Effective mass along ∇x from the ground state's density, in a hexagonal lattice with space group P3̄1m

In the infinite continuum, H = −∇² + (∇²√ρ)/√ρ has ground state √ρ, where

ρ = 1 − 0.06 C₁ + 0.15 C₂
C₁ = cos x + cos y + cos(x − y)
C₂ = cos(2x − y + z) + cos(x − 2y − z) + cos(x + y − z)

The coordinates are the phases of the reciprocal basis vectors, in which ∇² = ∂x² + ∂x∂y + ∂y² + 0.25∂z². For small k along ∇x the lowest band is φ|k|². Bound φ = m/m*, which is also a mean-field condensate's superfluid fraction at this density.

Bounds and percentage ranges are rounded outwards (lower limits down, upper ones up). Percentages come from the printed numbers.

For periodic u, the state √ρ exp(iκ(x + u)) has energy κ²J, where J = ⟨ρ|∇(x + u)|²⟩ is a mean over the cell. The best u is exact to order κ², so φ = min J. Subdivision and a term-by-term estimate prove 0.37 ≤ ρ ≤ 1.55, so φ ≥ 0.37. By Cauchy–Schwarz, any conserved current also gives a lower bound. A uniform one gives φ ≥ 1/⟨1/ρ⟩ ≥ 0.95. At fixed x, ρ averages to 1 − 0.06 cos x, so the best u(x) gives the harmonic mean of that, φ ≤ 0.999.

Any u has a residual r = ∇·ρ∇(x + u), and correcting it would lower J by exactly ⟨r (−∇·ρ∇)⁻¹ r⟩. Replacing ρ there by its extremes puts the minimum between J − R/0.37 and J − R/1.55, where R = ⟨r (−∇²)⁻¹ r⟩. These 19 waves are needed, with −∇²f = tf:

wave | t | mean square
f₁ = sin x | 1 | 1/2
f₂ = sin y + sin(x − y) | 1 | 1
f₃ = sin(2x − y + z) + sin(x + y − z) | 3.25 | 1
f₄ = sin x cos z | 1.25 | 1/4
f₅ = sin(y − z) + sin(x − y + z) | 1.25 | 1
f₆ = sin(y + z) + sin(x − y − z) | 1.25 | 1
f₇ = sin(2x − y) + sin(x + y) | 3 | 1
f₈ = sin 2x | 4 | 1/2
f₉ = sin(2x − y − 2z) + sin(x + y + 2z) | 4 | 1
f₁₀ = sin 2y + sin(2x − 2y) | 4 | 1
f₁₁ = sin 2x cos z | 4.25 | 1/4
f₁₂ = sin(2y − z) + sin(2x − 2y + z) | 4.25 | 1
f₁₃ = sin(2y + z) + sin(2x − 2y − z) | 4.25 | 1
f₁₄ = sin(3x − y + z) + sin(2x + y − z) | 7.25 | 1
f₁₅ = sin(3x − 2y + z) + sin(x + 2y − z) | 7.25 | 1
f₁₆ = sin(2x − 3y − z) − sin(x − 3y − z) | 7.25 | 1
f₁₇ = sin 3x | 9 | 1/2
f₁₈ = sin 3y + sin(3x − 3y) | 9 | 1
f₁₉ = sin(4x − 2y + 2z) + sin(2x + 2y − 2z) | 13 | 1

∇x·∇C₁ = −f₁ − 0.5 f₂ and ∇x·∇C₂ = −1.5 f₃. So u = 0 has r = 0.06 f₁ + 0.03 f₂ − 0.225 f₃ and R = 0.06²×(1/2)/1 + 0.03²×1/1 + 0.225²×1/3.25 ≈ 0.018277, giving 0.950 ≤ φ ≤ 0.989, which gains nothing from below. Next vary u in f₁, f₂ and f₃.

−∇·(C₁∇f₁) = (1/4) f₂ + (3/4) f₇ + f₈
−∇·(C₂∇f₁) = (1/4) f₅ + (1/2) f₁₃ + (5/4) f₁₄
−∇·(C₁∇f₂) = (1/2) f₁ − (1/4) f₂ + (3/4) f₇ + f₁₀
−∇·(C₂∇f₂) = (1/2) f₄ − (1/4) f₆ + f₁₁ − (1/2) f₁₂ + (5/4) f₁₅ + (5/4) f₁₆
−∇·(C₁∇f₃) = (7/4) f₄ + (7/8) f₅ + (13/4) f₁₁ + (13/8) f₁₂ + (19/8) f₁₄ + (19/8) f₁₅
−∇·(C₂∇f₃) = f₉ + (9/2) f₁₇ + (9/4) f₁₈ + (13/4) f₁₉

With coefficients c₁, c₂ and c₃, J = 1 − 0.06 c₁ − 0.06 c₂ + 0.45 c₃ + 0.5 c₁² − 0.03 c₁c₂ + 1.015 c₂² + 3.25 c₃². Near its minimum, u = 0.061 f₁ + 0.03 f₂ − 0.069 f₃ has J ≈ 0.981682 and
r = −0.0001 f₁ + 0.000465 f₂ − 0.00075 f₃ − 0.009495 f₄ − 0.00591 f₅ + 0.001125 f₆ + 0.004095 f₇ + 0.00366 f₈ + 0.01035 f₉ + 0.0018 f₁₀ − 0.017955 f₁₁ − 0.0044775 f₁₂ − 0.004575 f₁₃ − 0.02127 f₁₄ − 0.0154575 f₁₅ − 0.005625 f₁₆ + 0.046575 f₁₇ + 0.0232875 f₁₈ + 0.0336375 f₁₉.
Then R ≈ 0.0004784 (its largest parts being 25% from f₁₇, 18% from f₁₉ and 13% from f₁₄), so 0.98038 ≤ φ ≤ 0.98138. The best u has the symmetry of ∇x·∇ρ, and all such waves up to a cutoff give:

symmetrized waves in u | J ≤ | φ ≥ | φ ≤ | width/(1 − φ) | time
14 with t ≤ 3.25 | 0.98163 | 0.98045 | 0.98135 | 4.8% | 5 ms
32 with t ≤ 6.25 | 0.98157 | 0.98053 | 0.98133 | 4.2% | 1 ms
74 with t ≤ 10 | 0.98127 | 0.98098 | 0.98120 | 1.2% | 2 ms
164 with t ≤ 17 | 0.981159 | 0.981135 | 0.981154 | 0.10% | 7 ms
365 with t ≤ 29 | 0.9811498 | 0.9811473 | 0.9811492 | 0.010% | 16 ms

So 1.0192129 ≤ m*/m ≤ 1.0192150. Second order in ρ − 1 gives 1 − 0.018277, which is provably too high, by 3.0% to 3.1% of 1 − φ. Along ∇z, φ lies in [0.9973, 0.9974], so that direction is lighter.

Changing the modulation gives:

ρ | second order | certified φ
1 − 0.03 C₁ + 0.075 C₂ | 0.9954 | [0.9953, 0.9954]
1 + 0.15 C₂ | 0.9844 | [0.9841, 0.9842]
1 − 0.06 C₁ | 0.9973 | [0.9972, 0.9973]